Casimir bounds for Cu₁₀ as a 10-site fragment of the body-centred cubic lattice

All 10 sites are Cu²⁺ (s = 1/2). H = Σ J Sᵢ·Sⱼ over 14 bonds (model values, cm⁻¹):
J = 10 on 1–3, 1–4, 2–3, 2–4, 3–5, 3–6, 4–5, 4–6, 4–7, 5–8, 6–8, 7–8, 8–9, 8–10
Bound E₀, the lowest of its 1024 energies, by splitting H into solvable pieces.

Bounds are rounded outwards (lower ones down, upper ones up). Gaps, the slack and its shares come from the printed numbers.

If H is a sum of pieces, E₀ is at least the sum of their lowest eigenvalues. S(A) sums the spins on the sites A, so S(A)² = Σ s(s+1) + 2Σ Sᵢ·Sⱼ. Two such spins of sizes a and b, coupled to c (written a ⊗ b → c), have S(A)·S(B) = [c(c+1) − a(a+1) − b(b+1)]/2. Images are under the 8 symmetries generated by (5 6), (1 2) and (9 10).

Minimizing each bond, E₀ ≥ −14×10×(1/2)×(1/2 + 1) = −105. That would need S₄·S(1,2,5,6,7) = −5×0.75 = −3.75, below its minimum −1.75.

A star is a site with some of its neighbours. A linear program shares the couplings among stars:
  10 S₄·S(1,2,5,6,7) ≥ −10×(1/2)×(5/2 + 1) = −17.5
  10 S₈·S(5,6,7,9,10) ≥ −10×(1/2)×(5/2 + 1) = −17.5
  10 S₃·S(1,2,5,6) ≥ −10×(1/2)×(2 + 1) = −15
So E₀ ≥ −17.5 − 17.5 − 15 = −50. Bicliques such as S(3,4)·S(1,2,5,6) gain nothing.

Any state's mean energy bounds E₀ from above. A collinear state with 3, 4, 8 down satisfies every bond and gives −14×2.5 = −35. In a coupled state Sᵢ acts as gᵢS(A) (projection theorem), with g = 1 at first. Joining A to B adds the energy K times the product S(A)·S(B), where K = Σ J gᵢgⱼ over the bonds between them:
  Align S(1,2,5,6) to 2: g = 1/4.
  Align S(9,10) to 1: g = 1/2.
  S(1,2,5,6) with S₃, 2 ⊗ 1/2 → 3/2: product (3.75 − 6 − 0.75)/2 = −1.5, K = 4×10×(1/4) = 10, energy −15; g scales by (6 − 1.5)/3.75 = 6/5 and −1/5.
  S(1,2,3,5,6) with S₇, 3/2 ⊗ 1/2 → 2: product (6 − 3.75 − 0.75)/2 = 0.75, K = 0, energy 0; g scales by (3.75 + 0.75)/6 = 3/4 and 1/4.
  S(1,2,3,5,6,7) with S₄, 2 ⊗ 1/2 → 3/2: product (3.75 − 6 − 0.75)/2 = −1.5, K = 4×10×(9/40) + 10×(1/4) = 11.5, energy −17.25; g scales by (6 − 1.5)/3.75 = 6/5 and −1/5.
  S(1…7) with S(9,10), 3/2 ⊗ 1 → 5/2: product (8.75 − 3.75 − 2)/2 = 1.5, K = 0, energy 0; g scales by (3.75 + 1.5)/8.75 = 3/5 and 2/5.
  S(1…7,9,10) with S₈, 5/2 ⊗ 1/2 → 2: product (6 − 8.75 − 0.75)/2 = −1.75, K = 2×10×(81/500) + 10×(9/50) + 2×10×(1/5) = 9.04, energy −15.82.
So E₀ ≤ −15 − 17.25 − 15.82 = −48.07, with S = 2.

method | certified E₀ | relative gap to −49.090
14 bonds | ≥ −105.000 | 114%
+ 74 stars | ≥ −50.000 | 1.9%
+ 17 bicliques | ≥ −50.000 | 1.9%
+ mixtures of S(A)², S(B)², S(A)·S(B) (0.3 s) | ≥ −50.000 | 1.9%
SDP, ⟨O†O⟩ ≥ 0 for O linear in the spins (24 moments, <0.1 s) | ≥ −105.001 | 114%
SDP, O quadratic (225 moments, 0.1 s) | ≥ −49.186 | 0.20%
collinear | ≤ −35.000 | 29%
coupled | ≤ −48.070 | 2.1%
diagonalization (blocks ≤ 90, <0.1 s) | −49.091 to −49.090 | 0

Uncertified ⟨Sᵢ·Sⱼ⟩, averaged over images, in the ground state (coupled state in brackets): −0.388 (−0.375) on 1–3, −0.355 (−0.338) on 1–4, −0.353 (−0.375) on 3–5, −0.338 (−0.338) on 4–5, −0.337 (−0.375) on 4–7, −0.319 (−0.284) on 5–8, −0.349 (−0.315) on 7–8, −0.359 (−0.350) on 8–9. The last split's slack, −49.09 + 50 = 0.91, divides among its pieces by how far their means in that state (from unrounded correlations) exceed their minima:
piece | mean | minimum | share with images
10 S₈·S(5,6,7,9,10) | −17.052 | −17.5 | 49%
10 S₄·S(1,2,5,6,7) | −17.233 | −17.5 | 29%
10 S₃·S(1,2,5,6) | −14.805 | −15 | 21%
Rounding makes the shares total 99%.

Diagonalization finds S = 2 for the ground state. It puts other total spins, led by 1, above −45.053, so at least 4.037 cm⁻¹ higher.